Cutting a C₂₂H₁₆ hydrocarbon with four hexagons into fragments: lower bounds in the Hubbard model

The molecule is C₂₂H₁₆, with the SMILES C=Cc1cccc2cc3ccc(-c4ccccc4)cc3cc12. Its 22 carbons, numbered in that order, have one π orbital each, and the 25 bonds are 1–2–…–18, 19–20–21–22, 3–22, 7–22, 9–20, 12–19 and 13–18. The Hamiltonian is H = −t Σ hᵢⱼ + U Σ nᵢ↑nᵢ↓, where hᵢⱼ = Σσ (c†ᵢσ cⱼσ + h.c.) hops along a bond. Here t = 1 and U = 4, so energies are in units of t.

We bound E₀, the lowest energy of this finite lattice model with 22 π electrons, using interacting pieces of at most six atoms.

Bounds are rounded outwards (lower ones down, upper ones up), unless marked “about”. Gaps and percentages come from the printed numbers.

From above, the best determinant found, which breaks spin symmetry with |n↑ − n↓| up to 0.87, gives −11.538 and a matrix-product state of bond dimension 300 gives E₀ ≤ −14.146, with a hopping energy of −24.2. For a lower bound, put xᵢ = nᵢ − 1 and qᵢ = xᵢ²/2. Since Σxᵢ = 0, the on-site terms equal 4Σqᵢ. If H is cut into pieces, E₀ is at least the sum of their lowest eigenvalues, each taken over all electron numbers N and spins S (Anderson's bound).

Start with the stars (an atom and its neighbours). A piece that lies inside a larger one is dropped. Each term is shared equally among those of the 21 pieces that contain it. Like pieces share a row.

piece | how many | N, S | energy ≥
−h₁₂ − (1/2)h₂₃ + 4q₁ + 2q₂ + q₃ | 1 | 3, 1/2 | −1.1619
−(1/2)(h₂₃ + h₃₄ + h₃,₂₂) + 2q₂ + q₃ + q₂₂ + (4/3)q₄ | 1 | 4, 1 | −1.0720
−(1/2)(h₃₄ + h₄₅) + q₃ + (4/3)(q₄ + q₅) | 6 | 3, 1/2 | −0.8247
−(1/2)(h₃,₂₂ + h₇,₂₂ + h₂₁,₂₂) + q₃ + q₇ + q₂₂ + (4/3)q₂₁ | 1 | 4, 1 | −1.1430
−(1/2)(h₄₅ + h₅₆) + (4/3)(q₄ + q₅ + q₆) | 4 | 3, 1/2 | −0.7932
−(1/2)(h₆₇ + h₇₈ + h₇,₂₂) + (4/3)(q₆ + q₈) + q₇ + q₂₂ | 5 | 4, 1 | −1.1152
−(1/2)(h₇₈ + h₈₉) + q₇ + q₉ + (4/3)q₈ | 3 | 3, 1/2 | −0.8558

So E₀ ≥ −1.1619 − 1.0720 − 6×0.8247 − 1.1430 − 4×0.7932 − 5×1.1152 − 3×0.8558 = −19.6413. The pieces' ground states disagree: ⟨h₆₇⟩ is 1.02 in {6, 7, 8, 22} but 1.32 in {5, 6, 7} (the symmetry-averaged trial state has 0.85), and ⟨q₃⟩ is 0.045 in {1, 2, 3} but 0.173 in {2, 3, 4, 22} (the trial state has 0.125). Moving a little of a term to the piece where it contributes the higher energy raises the sum.

The next table tunes the shares, then adds a free-electron piece that spans the whole graph (its minimum is −Σ|one-electron levels|), and then lets overlapping pieces trade terms Sᵢ·Sⱼ, xᵢxⱼ and longer hops that cancel in the sum. A linking piece is a bond that those rings miss, with its neighbours if that makes at most six.

pieces | how many | atoms in each | equal | tuned | free piece | trades | gap/hopping energy | seconds
bonds | 25 | 2 | −32.76 | −32.63 | −24.86 | −24.86 | 44% | 5.2
stars | 21 | 3–4 | −19.65 | −17.08 | −17.08 | −16.94 | 12% | 8.1
connected triples | 35 | 3 | −21.64 | −19.58 | −19.23 | −19.20 | 21% | 16
hexagons with linking pieces | 6 | 5–6 | −17.43 | −16.71 | −16.69 | −16.47 | 9.6% | 19
connected sets of four | 56 | 4 | −21.39 | −16.71 | −16.71 | −16.15 | 8.3% | 92
bonds with all their neighbours | 24 | 4–6 | −19.27 | −16.20 | −16.20 | −15.64 | 6.2% | 71

For the bonds with all their neighbours, the three steps remove 60%, 0% and 11% of the equal shares' gap. The connected sets of four end above the hexagons with linking pieces, although the latter have up to six atoms. Without the free piece, the tuned bonds do worse than simply dropping U, which gives about −30.15.

Here is a whole certificate on the hexagons with linking pieces, with the shares from the column “tuned” rounded. A piece's slack is its mean in the trial state less its bound.

piece | copies | N, S | energy ≥ | slack
−(h₁₂ + h₂₃) − 0.5h₃₄ − 0.7h₃,₂₂ + 4(q₁ + q₂) + 3.6q₃ − 0.1q₄ + 0.6q₂₂ | 1 | 4, 0 or 6, 0 | −2.126 | 0.240
−0.5(h₃₄ + h₇,₂₂) − 0.3h₃,₂₂ − (h₄₅ + h₅₆ + h₆₇) + 0.4q₃ + 4.1q₄ + 4(q₅ + q₆) + 2.1q₇ + 1.4q₂₂ | 1 | 6, 0 | −2.819 | 0.489
−(h₇₈ + h₈₉ + h₂₀,₂₁ + h₂₁,₂₂) − 0.5h₇,₂₂ − 0.4h₉,₂₀ + 1.9q₇ + 4(q₈ + q₂₁) + 1.8(q₉ + q₂₀) + 2q₂₂ | 1 | 6, 0 | −3.610 | 0.789
−(h₉,₁₀ + h₁₀,₁₁ + h₁₉,₂₀) − 0.6(h₉,₂₀ + h₁₂,₁₉) − 0.5h₁₁,₁₂ + 2.2(q₉ + q₂₀) + 4q₁₀ + 3.5q₁₁ + 0.5q₁₂ + 4.1q₁₉ | 1 | 6, 0 | −3.241 | 0.638
−0.5h₁₁,₁₂ − h₁₂,₁₃ − 0.4h₁₂,₁₉ − 0.6(h₁₃,₁₄ + h₁₃,₁₈) + 0.5q₁₁ + 3.5q₁₂ + 4.2q₁₃ + 0.4(q₁₄ + q₁₈) − 0.1q₁₉ | 1 | 6, 0 | −1.916 | 0.330
−0.4(h₁₃,₁₄ + h₁₃,₁₈) − (h₁₄,₁₅ + h₁₅,₁₆ + h₁₆,₁₇ + h₁₇,₁₈) − 0.2q₁₃ + 3.6(q₁₄ + q₁₈) + 4(q₁₅ + q₁₆ + q₁₇) | 1 | 6, 0 | −3.004 | 0.082

So E₀ ≥ −2.126 − 2.819 − 3.610 − 3.241 − 1.916 − 3.004 = −16.716. The slacks add up to 2.568, which is this certificate's gap up to rounding, and 31% of that lies in the piece on {7, 8, 9, 20, 21, 22}. The best entry in the table of all the cuts gives −15.64 ≤ E₀ ≤ −14.146.